Bounds on the spin states of ions of spin 1/2 and 1 joined by a ligand at 135°

The cluster has five orbitals and seven electrons, with model parameters in eV:
- ion A: orbital d₁ at ε = −1; U = 5
- ligand L: orbitals x and y at ε = −8; U = 4, J = 0.8
- ion B: orbitals d₁ and d₂ at ε = −4.4; U = 5, J = 0.8
Each atom has Σ εᵢnᵢ + U Σ nᵢ↑nᵢ↓, plus Kanamori's (U − 5J/2)nᵢnⱼ − 2J Sᵢ·Sⱼ + J(c†ᵢ↑c†ᵢ↓cⱼ↓cⱼ↑ + h.c.) for each pair of its orbitals. The hopping −t Σσ (c†ᵢσ cⱼσ + h.c.) has t = 1.11 for A(d₁)–L(x); t = −1.11 for B(d₁)–L(x); t = 0.46 for A(d₁)–L(y) and B(d₁)–L(y).

E(S) is this finite model's lowest energy with total spin S, measured from −23.2 eV, the rounded minimum without hopping. Which spin is lowest, and how much of the Hilbert space does a proof need?

Bounds are rounded outwards (lower ones down, upper ones up, after a tiny safety margin that can shift even round values). Unless stated otherwise, differences and percentages come from the printed numbers.

Write n(s) for an atom with n electrons and spin s. The atomic multiplets used below are
- A: 0(0) at 0; 1(1/2) at −1; 2(0) at 3
- L: 2(1) at −14.4; 2(0) at −12.8 and −11.2; 3(1/2) at −16; 4(0) at −16
- B: 1(1/2) at −4.4; 2(1) at −6.2; 2(0) at −4.6; 3(1/2) at −2.2

Sort the states of spin S into classes by the multiplet on each atom. If a state's parts have lengths xₖ, then ⟨H⟩ ≥ Σ fₖxₖ² − 2Σ τₖₗxₖxₗ, where fₖ is class k's atomic energy and τₖₗ, for l < k, is the norm of the hopping between two classes. So this comparison matrix's lowest eigenvalue bounds E(S) from below. H also conserves the parity of the electron count in each of {A(d₁), L(x), L(y), B(d₁)} and B(d₂), so each parity sector can have its own matrix, and E(S) is at least the least of their bounds. Numerically a lowest state lies in (even, odd) for S = 1/2 and 3/2. There the matrix has 10 classes for S = 1/2 and four classes for S = 3/2.

class | A L B | f | τ to earlier rows, S = 1/2 | τ to earlier rows, S = 3/2 | x² at the bound, S = 1/2 | true weight
1 | 1(1/2) 4(0) 2(1) | 0 | – | – | 0.743 | 0.850
2 | 1(1/2) 4(0) 2(0) | 1.6 | – | no such state | 0.040 | 0.0002
3 | 1(1/2) 3(1/2) 3(1/2) | 4 | 1.20 to 1, 1.20 to 2 | 1.20 to 1 | 0.117 | 0.071
4 | 2(0) 3(1/2) 2(1) | 4 | 1.20 to 1 | 1.20 to 1 | 0.071 | 0.070
5 | 0(0) 4(0) 3(1/2) | 5 | 1.70 to 3 | no such state | 0.010 | 0.003
6 | 2(0) 3(1/2) 2(0) | 5.6 | 1.20 to 2 | no such state | 0.004 | 0.0002
7 | 2(0) 4(0) 1(1/2) | 5.8 | 1.47 to 4, 0.850 to 6 | no such state | 0.004 | 0.002
8 | 2(0) 2(1) 3(1/2) | 9.6 | 1.20 to 3, 0.601 to 4, 1.04 to 6 | 1.20 to 3, 1.20 to 4 | 0.004 | 0.0004
9 | 2(0) 2(0) 3(1/2) | 11.2 | 1.20 to 3, 1.04 to 4, 0.601 to 6 | no such state | 0.004 | 0.002
10 | 2(0) 2(0) 3(1/2) | 12.8 | 1.20 to 3, 1.04 to 4, 0.601 to 6 | no such state | 0.003 | 0.001

With their entries unrounded, the matrices' lowest eigenvalues are at least −0.848 and −0.660. Next, keep all states below a cut in f. Alone they give an upper bound. Keeping their coupling to the rest, whose own block is replaced by floors from its comparison matrix, gives a lower bound. For S = 1/2 the cuts keep 1, 3, 22, 26 and 38 of 40 states. The last row is a verified diagonalization, and the others took 0.1 s in all.

method | E(1/2) | E(3/2)
classes by charge alone | ≥ −1.099 | ≥ −0.667
classes by multiplet | ≥ −0.958 | ≥ −0.667
classes by multiplet and parity | ≥ −0.848 | ≥ −0.660
cut at 1 eV | [−0.848, 0.001] | [−0.660, 0.001]
cut at 3 eV | [−0.848, 0.001] | [−0.660, 0.001]
cut at 6 eV | [−0.691, −0.648] | [−0.643, −0.624]
cut at 10 eV | [−0.691, −0.652] | [−0.643, −0.642]
cut at 16 eV | [−0.691, −0.690] | [−0.643, −0.642]
all states | [−0.6903, −0.6902] | [−0.6422, −0.6421]

For S = 1/2 the multiplet bound in the sector shown misses the last row's upper end by 0.1578 eV, or 23% of |E(1/2)|, which measures the gain from hopping. Making the true state's couplings between classes all negative accounts for 0.1% of the unrounded slack; that part is interference around loops of classes. The ground state is a doublet, and the quartet is 48.0 to 48.2 meV higher. Given its upper bound, the rows down to classes by charge alone already exclude the other spin shown.

With every hopping scaled, the bound by multiplet and parity and a numerical eigenvector give these brackets.

factor | E(1/2) | E(3/2) | width/|E(1/2)|
0.25 | [−0.04568, −0.04497] | [−0.04483, −0.04472] | 1.6%
0.5 | [−0.190, −0.178] | [−0.1760, −0.1744] | 6.7%
1.5 | [−2.035, −1.486] | [−1.363, −1.302] | 37%
2 | [−3.564, −2.509] | [−2.209, −2.083] | 42%